Weighted cluster bounds for the ionic Hubbard model on a chain with triangles, four-rings and four sites per cell at n = 1

Spin-½ electrons move on an infinite one-dimensional lattice with sites A, B, C and D in each cell. Each cell's bonds, with the far end's cell offset in brackets, are of four types:
  α: A–C, A–D, B–C, B–D
  β: C–D
  γ: A–B(1)
  δ: C–C(1), D–D(1)
Coordination numbers are 3 for A and B, and 5 for C and D.

  H = −Σ_bonds t T_ij + Σ_sites [U d_i + ε n_i],

with T_ij = Σ_σ (c†_iσ c_jσ + h.c.), n_i = n_i↑ + n_i↓ and d_i = n_i↑ n_i↓. Here t = 1 and U = 3; ε = −0.5 on A and B; ε = 0.5 on C and D. There is n = 1 electron per site, and e is the ground-state energy per site. How well do clusters of 2 to 8 sites, and stars, bound e from below?

Bounds are rounded outwards (lower ones down, upper ones up), and levels are rounded down unless marked “about”. Unless stated otherwise, gaps and percentages come from the printed numbers.

Single bonds. Sharing each site's terms equally among its bonds writes H as a sum of two-site operators h.
  α, 4 per cell (1 = A, 2 = C): h = −T_12 + d_1 + 0.6 d_2 − (1/6) n_1 + 0.1 n_2. With N = 0 to 4 electrons the lowest levels are 0, −1/30 − (1/15)√229 ≥ −1.0422, −1.7071, 0.7 − (1/15)√226 ≥ −0.3023 and 22/15.
  β, 1 per cell (1 = C, 2 = D): h = −T_12 + 0.6(d_1 + d_2) + 0.1(n_1 + n_2). The levels are 0, −0.9, 0.5 − 0.1√409 ≥ −1.5224, −0.1 and 1.6.
  γ, 1 per cell (1 = A, 2 = B): h = −T_12 + (d_1 + d_2) − (1/6)(n_1 + n_2). The levels are 0, −7/6, 1/6 − 0.5√17 ≥ −1.8949, −0.5 and 4/3.
  δ, 2 per cell (1 = C, 2 = C): the same h as β.
The minima add, so e ≥ [4 × (−1.7071) − 1.5224 − 1.8949 + 2 × (−1.5224)]/4 ≥ −3.3227.

Stars. Give each site its own terms, with μ = 1.5, and half of each of its bonds. Its neighbours then enter through a single orbital 2, with hopping ½√(Σt²).
  A and B: Σt² = 3 × 1², so h = −√0.75 T_12 + 3 d_1 − 2 n_1, with lowest levels 0, −1 − 0.5√7 ≥ −2.3229, −3.1663, −2.5 and −1 for N = 0 to 4.
  C and D: Σt² = 5 × 1², so h = −√1.25 T_12 + 3 d_1 − n_1, with lowest levels 0, −0.5 − 0.5√6 ≥ −1.7248, −2.6360, −1.5 and 1 for N = 0 to 4.
So e ≥ [2 × (−3.1663) + 2 × (−2.6360) + 1.5 × 4]/4 ≥ −1.4012.

Upper bounds come from trial states. Uncorrelated sites, filled at random so as to minimize just the on-site terms, have energy 0. A Hartree–Fock state in a tripled cell (local spins up to 0.30, hardly any net spin, densities that differ by up to 0.14 on equivalent sites) gives e ≤ −0.9114. Matrix-product states of bond dimension 16, 40 and 100 give e ≤ −0.9431, −0.9795 and −0.9957. A gap is the distance from a lower bound to −0.9957, relative to the energy 0.9957 gained over the uncorrelated sites.

Anderson's clusters. Averaging a ground state over the lattice's symmetries keeps its energy and gives equivalent terms equal means. The equivalent sites are A ~ B and C ~ D. So if a cluster operator h has the same total coefficient, for each type of term, as one cell of H − μ Σ n_i, then 4e − 4μ = ⟨h⟩, which is at least the lowest level λ of h over all sectors of particle number and Sᶻ. Each bound has its own best μ, and a cluster's means refer to a mixture of the lowest states of h with the right density. Several clusters (I, II, …) may share h, and then their λ add. In equal sharing, each of them counts once for every symmetric copy that it has per cell. The table gives the lower bound on e when each total is shared equally, and when the shares are optimized. Sites are named by position, so B1 is site B of cell 1.
row | sites | shape | bonds | largest sector | equal weights | optimized | gap | seconds
(a) | A0 C0 D0; A0 C0 B1; A0 C0 C1 | triangle; path; path | 2α 1β; 1α 1γ; 1α 1δ | 9 | −2.2059 | −1.9485 | 96% | 0.3
(b) | A0 C0 D0 B1; A0 C0 B1 C1 | triangle, one dangling site; 4-ring | 2α 1β 1γ; 2α 1γ 1δ | 36 | −1.7763 | −1.6366 | 64% | 0.3
(c) | A0 C0 D0 B1 C1 | triangle, 4-ring | 3α 1β 1γ 1δ | 100 | −1.5701 | −1.4400 | 45% | 0.3
(d) | A0 C0 D0 B1 C1 D1 | two triangles, three 4-rings | 4α 2β 1γ 2δ | 400 | −1.2958 | −1.2958 | 30% | 0.2
(e) | A0 B0 C0 D0 B1 C1 D1 | three triangles, three 4-rings | 6α 2β 1γ 2δ | 1225 | −1.2516 | −1.1900 | 20% | 1
(f) | A0 B0 C0 D0 A1 B1 C1 D1 | four triangles, three 4-rings | 8α 2β 1γ 2δ | 4900 | −1.3207 | −1.1674 | 17% | 4
With equal weights (f) loses to some smaller cluster. Optimized, (e) with 7 sites beats every equal-weight row.

Number the sites as listed, from 1. Row (a) has bonds α 12 13, β 23 in I, α 12, γ 13 in II and α 12, δ 23 in III. Its optimized weights, at μ = 2.07, round to
  h on I = −2.39(T_12 + T_13)/2 − T_23 + 2.24 d_1 + 1.5(d_2 + d_3)/2 − 2.28 n_1 − 2.4(n_2 + n_3)/2.
  h on II = −0.56 T_12 − T_13 + 2.77 d_1 + 1.09 d_3 − 0.1 d_2 − 1.89 n_1 − 0.88 n_3 + 0.13 n_2.
  h on III = −1.05 T_12 − 2 T_23 − 0.1 d_1 + 3.48 d_2 + 1.12 d_3 − 0.09 n_1 − 0.89 n_2 + 0.02 n_3.
With 0, 1, 2, … electrons the lowest levels are about 0.00, −3.93, −7.346, −7.347, −7.26, −6.71, −5.62 on I; 0.00, −2.59, −4.200, −4.197, −4.190, −3.25, −1.52 on II; 0.00, −2.75, −4.536, −4.533, −4.527, −1.59, 2.58 on III. The proved minima give e ≥ [−7.3466 − 4.2001 − 4.5359 + 2.07 × 4]/4 ≥ −1.9507. A separate certificate, not shown, has less rounded coefficients, and its own minima over all particle numbers give −1.9485.

Row (b) has bonds α 12 13, β 23, γ 14 in I and α 12 34, γ 13, δ 24 in II. Its optimized weights, at μ = 1.45, round to
  h on I = −1.7(T_12 + T_13)/2 − T_23 − 0.07 T_14 + 1.86 d_1 − 0.06 d_4 + 2.49(d_2 + d_3)/2 − 1.36 n_1 + 0.03 n_4 − 3.13(n_2 + n_3)/2.
  h on II = −2.3(T_12 + T_34)/2 − 0.93 T_13 − 2 T_24 + 4.2(d_1 + d_3)/2 + 3.51(d_2 + d_4)/2 − 2.57(n_1 + n_3)/2 + 1.23(n_2 + n_4)/2.
The levels are about 0.00, −3.31, −6.22, −6.453, −6.449, −6.451, −6.411, −5.73, −4.63 on I; 0.00, −3.02, −5.62, −5.862, −5.898, −5.09, −3.98, 0.23, 5.03 on II. The proved minima give e ≥ [−6.4527 − 5.8976 + 1.45 × 4]/4 ≥ −1.6376. A separate certificate with less rounded coefficients gives −1.6366.

Row (c) has bonds α 12 13 45, β 23, γ 14, δ 25. Its optimized weights, at μ = 1.35, round to
  h = −2.16 T_12 − 0.88 T_13 − 0.96 T_45 − T_23 − T_14 − 2 T_25 + 4.41 d_1 + 1.59 d_4 + 4.22 d_2 + 0.25 d_3 + 1.53 d_5 − 3.03 n_1 − 0.67 n_4 − 1.74 n_2 − 0.13 n_3 + 0.17 n_5.
The levels are about 0.00, −5.45, −9.76, −10.62, −11.160, −11.160, −10.75, −9.63, −8.21, −4.01, 1.20. The proved minimum gives e ≥ [−11.1598 + 1.35 × 4]/4 ≥ −1.4400.

Row (f) has bonds α 13 14 23 24 57 58 67 68, β 34 78, γ 16, δ 37 48. In its certificate, at μ = 0.98, h is the sum over rows of the coefficient times the average of the operators.
operators | equal share | mean at equal shares (uncertified) | optimized coefficient, rounded
T_ij on α bonds, total −4:
  T_13, T_14, T_67, T_68 | 1/2 | 0.34 | −3.28
  T_23, T_24, T_57, T_58 | 1/2 | 1.06 | −0.72
d_i on A and B, total 6:
  d_1, d_6 | 1/2 | 0.17 | 6.19
  d_2, d_5 | 1/2 | 0.15 | −0.19
n_i on A and B, total −2.96:
  n_1, n_6 | 1/2 | 1.00 | −3.1
  n_2, n_5 | 1/2 | 1.00 | 0.14
The terms that leave no choice add −(T_34 + T_78)/2 − T_16 − 2(T_37 + T_48)/2 + 6(d_3 + d_4 + d_7 + d_8)/4 − 0.96(n_3 + n_4 + n_7 + n_8)/4.
The levels are about 0.00, −3.38, −6.31, −7.26, −8.03, −8.46, −8.556, −8.581, −8.589, −8.52, −8.45, −7.87, −7.11, −4.80, −2.18, 0.78, 4.16. The proved minimum gives e ≥ [−8.5893 + 0.98 × 4]/4 ≥ −1.1674. Equal weights let ⟨T_23⟩ exceed ⟨T_13⟩ by 0.72, and the optimum brings both to about 0.83.

Reweighting (f) gains 0.1533, or 47% of its gap at equal weights. By the unrounded bounds of separate runs, reweighting only T_ij gives 70% of that gain, only d_i gives under 1% and only n_i gives under 1%. Reweighting all but T_ij gives 1%, all but d_i gives 70% and all but n_i gives 76%.

The gap 0.1717 of (f) splits among the terms of H by the difference of their uncertified means:
term | coefficient per site | mean in the bound | in the best trial state | part of the gap
T_ij on α bonds | −1 | 0.833 | 0.797 | 0.036
T_ij on β bonds | −0.25 | 0.019 | 0.712 | −0.173
T_ij on γ bonds | −0.25 | 0.667 | 0.884 | −0.054
T_ij on δ bonds | −0.5 | 1.279 | 0.560 | 0.360
d_i on A and B | 1.5 | 0.140 | 0.233 | 0.140
d_i on C and D | 1.5 | 0.180 | 0.129 | −0.077
n_i on A and B | −0.25 | 1.006 | 1.125 | −0.030
n_i on C and D | 0.25 | 0.994 | 0.875 | −0.030

Result: −1.1674 ≤ e ≤ −0.9957, a gap of 17%. The lower bound comes from row (f), as worked above. The best mean-field energy found, −0.9114, is too high by 0.0843 to 0.2560.